An electron around a charged core in a spherical shell: local-energy bounds

In effective atomic units, H = −½∇² − 2/r acts in the 3D continuum region 3 < r < 9, with ψ = 0 on both walls. Bound E, the lowest level with ℓ = 1, from both sides. Levels are counted within that sector.

Bounds, including intermediate ones, are rounded outwards (lower ones down, upper ones up). Gaps and shortfalls come from the printed numbers.

Since −2/r ≥ −2/3, and the lowest level without it is at least 0.1676, E ≥ −0.4991. Removing the walls at r = 3 and 9 lowers every level, to the Coulomb level n = 1 + 1 = 2, so E ≥ −2²/(2·2²) = −0.5000.

Put r = 3 + 6x and write the radial function as f(x)/r. On 0 < x < 1,
  Hf = [−(1 + 4x + 4x²)f″ − (40 + 96x)f]/(72 + 288x + 288x²).
The boundary conditions are f(0) = 0 and f(1) = 0. If f > 0 inside, E lies between the extremes of the local energy e = Hf/f (Barta). For e to stay finite, f needs f″(0) = 0 and f″(1) = 0.

Degree 4 allows:
  f = x(1 − x)(1 + x − x²) = x − 2x³ + x⁴,
  f′ = 1 − 6x² + 4x³,
  f″ = −12x + 12x²,
  (72 + 288x + 288x²)·Hf = −28x − 60x² + 80x³ + 104x⁴ − 96x⁵,
  e = (−7 − 22x − 2x² + 24x³)/(18 + 90x + 126x² − 72x⁴).
Expand both polynomials in x^j(1 − x)^(4 − j):
j | numerator | denominator | ratio
0 | −7 | 18 | −0.389
1 | −50 | 162 | −0.309
2 | −110 | 504 | −0.218
3 | −74 | 594 | −0.125
4 | −7 | 162 | −0.043
The denominators are positive, so f has no other zero and e is a weighted mean of the ratios. Rows 0 and 4 prove −0.389 ≤ E ≤ −0.043.

Degree 6 does better:
  f = x(1 − x)(7 + 7x − 24x² + 19x³ − 5x⁴) = 7x − 31x³ + 43x⁴ − 24x⁵ + 5x⁶,
  f′ = 7 − 93x² + 172x³ − 120x⁴ + 30x⁵,
  f″ = −186x + 516x² − 480x³ + 150x⁴,
  (72 + 288x + 288x²)·Hf = −94x − 444x² + 400x³ + 962x⁴ − 1848x⁵ + 1504x⁶ − 480x⁷,
  e = (−47 − 269x − 69x² + 412x³ − 512x⁴ + 240x⁵)/(252 + 1260x + 1152x² − 1764x³ − 900x⁴ + 2016x⁵ − 720x⁶).
Expand both polynomials in x^j(1 − x)^(6 − j):
j | numerator | denominator | ratio
0 | −47 | 252 | −0.1865
1 | −551 | 2772 | −0.1988
2 | −2119 | 11232 | −0.1887
3 | −3494 | 20484 | −0.1706
4 | −3085 | 17100 | −0.1804
5 | −1451 | 7344 | −0.1976
6 | −245 | 1296 | −0.1890
Rows 1 and 3, rounded outwards, prove −0.1988 ≤ E ≤ −0.1705. Subdivision sharpens that to −0.1915 ≤ E ≤ −0.1817, with e least near x = 0.09.

The next level in the sector is Δ ≈ 0.410 higher. Polynomials fitted to flatten e about a numerical solution's energy, checked exactly, give:
degree | lower | upper | gap/Δ | seconds
6 | −0.1886 | −0.1811 | 0.018 | 0.01
8 | −0.1860 | −0.1830 | 0.0073 | 0.01
10 | −0.18456 | −0.18444 | 2.9e-4 | 0.02
12 | −0.1844992 | −0.1844976 | 3.9e-6 | 0.02
15 | −0.1844984196 | −0.1844984152 | 1.1e-8 | 0.03

At E ≈ −0.1845 the eigenfunction's series begins x − 4.45x³ + 5.33x⁴ + 1.15x⁵, and f/7 begins x − 4.43x³ + 6.14x⁴ − 3.43x⁵. The printed f of degree 6 has ⟨r⟩ ≈ 5.713, against 5.711 for the eigenfunction (both uncertified). Its bounds are 0.024 Δ apart, while its mean energy is only 1.7e-5 Δ above E (from unrounded values). The comparison bounds fall short of the best upper bound by 0.77 Δ (potential's minimum) and 0.77 Δ (free atom).

The sector's lowest level of H + g/r is concave in g, with slope ⟨1/r⟩. Local-energy bounds put it above −0.166357 at g = 0.1, above −0.202699 at g = −0.1 and below −0.184498 at g = 0. The two chords give 0.18141 ≤ ⟨1/r⟩ ≤ 0.18201.